Weighted clusters for the SU(4) Heisenberg model on a 1/2-depleted body-centred cubic lattice, J = (1, 0.3, 0.4)

SU(4) spins, each with four colours, sit on an infinite body-centred cubic lattice with 1/2 of its sites removed. Its 3D cell has four sites (A1 to A4), and A4(0,0,−1) is A4 shifted by (0,0,−1) cells. Each cell's eight bonds form three symmetry classes:
class 1, J₁ = 1: A1–A4, A2–A3 (making dimers)
class 2, J₂ = 0.3: A1–A4(0,0,−1), A2–A3(0,−1,0) (making dimers)
class 3, J₃ = 0.4: A1–A2, A1–A2(1,0,0), A3–A4, A3–A4(−1,0,0) (making chains)
H = Σ J Pᵢⱼ counts each bond once. Pᵢⱼ swaps two sites' colours. Bound the ground-state energy per site, e.

Bounds are rounded outwards (lower ones down, upper ones up). Gaps and percentages come from the printed numbers.

Let p₁, p₂, p₃ be the means of ⟨P⟩ over each class. Then e = 0.5 p₁ + 0.15 p₂ + 0.4 p₃. The contents of Young diagrams with at most four rows show p₁ ≥ −1 on a bond, p₃ ≥ −1 on a bond and p₁ + p₂ + 2p₃ ≥ −3 on a four-arm star (A1, A2, A4, A2(1,0,0), A4(0,0,−1)). Multiplying by 0.35, 0.1 and 0.15 and summing gives e ≥ −0.9000.

Any state bounds e from above. These repeat a unit along the given cell vectors, perhaps with commuting or disjoint gates on top, so that interval arithmetic can evaluate them on the infinite lattice.
optimized unit | repeated by | e ≤
four unentangled spins | (1,0,0) (0,1,0) (0,0,1) | 10⁻⁶
one 8-site cluster | (1,0,1) (1,0,−1) (0,1,0) | −0.6255
one 8-site cluster joined by two 2-site gates | (1,0,1) (1,−1,0) (0,1,−1) | −0.6255

For Anderson's cluster bound, spread one cell's total couplings, 2 for p₁, 0.6 for p₂ and 1.6 for p₃, over the matching terms in a cluster, to make an operator W. Averaged over its symmetry copies, ⟨W⟩ = 4e in the ground state, so e ≥ λ/4 for its lowest eigenvalue λ. The weights can be tuned, and other terms added with weights that cancel over equivalent places, since neither changes that average. These are four of 20 clusters tried with tuned weights, each the best trade-off of bound and simplicity in its size range, except II, picked as a weaker contrast:
I, A1 with its four neighbours and two further sites: A1, A4(0,0,−1), A4, A2, A2(1,0,0), A3, A3(1,0,0)
II, a hexagon with one of its twelve neighbours: A1, A2, A1(−1,0,0), A4(−1,0,−1), A3(0,0,−1), A4(0,0,−1), A2(0,0,−1)
III, A1 with its four neighbours and four further sites: A1, A4(0,0,−1), A4, A2, A2(1,0,0), A3, A3(1,0,0), A3(0,−1,0), A3(1,−1,0)
IV, a class-1 bond with its six neighbours and two further sites: A1, A4, A1(0,0,1), A4(0,0,−1), A1(0,0,−1), A4(0,0,1), A2, A3, A2(1,0,0), A3(1,0,0)

The table has certified lower bounds on e, with the number of free weights in brackets. The gap is from a row's best bound to the best trial state's energy, relative to 0.8880, that state's depth below the infinite-temperature energy 0.2625.
cluster | sites | bonds by class | equal weights | tuned weights | added pair terms | added three-site terms | gap | seconds
I | 7 | 3+1+4 | −0.7474 | −0.7372 (2) | −0.7305 (4) | −0.7300 (11) | 12% | 0.8
II | 7 | 1+2+4 | −0.9261 | −0.9261 (1) | −0.9261 (3) | −0.9261 (9) | 34% | 0.4
III | 9 | 3+3+4 | −0.7660 | −0.7363 (3) | −0.7279 (9) | not run | 12% | 1
IV | 10 | 5+2+4 | −0.7331 | −0.7066 (2) | −0.7010 (3) | not run | 8.5% | 4
On IV, tuned weights close 25% of the gap from −0.7331 and added pair terms 5.2%.

Number the sites of IV from 1 to 10. Each row's terms share its weight evenly.
for | terms | equal weight | mean in a ground state of that W | tuned weight
p₁ | 1–2 | 0.4 | −0.442 | 1.5
p₁ | 3–6, 4–5 | 0.8 | −0.959 | 0.2
p₁ | 7–8, 9–10 | 0.8 | −0.829 | 0.3
p₂ | 1–4, 2–3 | 0.6 | −0.432 | 0.6
p₃ | 1–7, 1–9, 2–8, 2–10 | 1.6 | −0.666 | 1.6
Equal weights let p₁ be −0.959 on 3–6 but −0.442 on the equivalent 1–2. Tuning gives these two terms the weights 0.10 and 1.5, and both means become −0.953 in a mixture of the tuned W's lowest states. For the Young diagrams [4,4,1,1], [4,3,2,1], [3,3,2,2], [4,2,2,2], [3,3,3,1], W's lowest levels are −2.8262, −2.8093, −2.7884, −2.7801, −2.7743, and no other sector goes below the least of them. With these rounded weights, interval Cholesky factorization proves W ≥ −2.8263, so e ≥ −0.7066.

That optimum still tells apart operators that the lattice makes equivalent. Added terms equalize the set below.
added terms | mean beforehand | weight
P on 1–3, 2–4 | 0.017 | −0.17
P on 1–5, 2–6 | 0.213 | 0.17
The five earlier weights are now 1.73, 0.02, 0.25, 0.6, 1.6. With this rounding, W ≥ −2.8038, so e ≥ −0.7010, a gain of 0.0056.

So −0.7010 ≤ e ≤ −0.6255, which is 0.6255 to 0.7010 below the unentangled state's 0. Diagonalizing 8 sites with periods (1,0,1) (1,−1,0) (0,1,−1) gives an uncertified −0.6476.
uncertified mean | optimum of cluster IV | best trial state | difference × coefficient in e
p₁ | −0.9461 | −0.9885 | −0.0212
p₂ | −0.1160 | 0.2500 | 0.0549
p₃ | −0.5262 | −0.4221 | 0.0416
The last column adds up to 0.0753, which differs from cluster IV's gap of 0.0755 owing to rounding.

Retuning cluster I, without added terms, at other values of J₂ gives these bounds, beside its uncertified means:
J₂ | e ≥ | p₁ | p₂ | p₃
−0.3 | −0.8005 | −0.95 | 0.70 | −0.56
−0.1 | −0.7361 | −0.97 | 0.58 | −0.55
0.1 | −0.7052 | −0.97 | −0.04 | −0.54
0.5 | −0.8098 | −0.95 | −0.83 | −0.32
0.7 | −0.9023 | −0.95 | −0.98 | −0.21
1.1 | −1.0996 | −0.96 | −0.99 | −0.19
Used as a trial state at another J₂, the original ground state has energy e + (0.5 p₂)(J₂ − 0.3), which can't be below that row's bound. Since e ≤ −0.6255, J₂ = −0.1 gives p₂ ≤ (−0.7361 + 0.6255)/(−0.2) ≤ 0.553.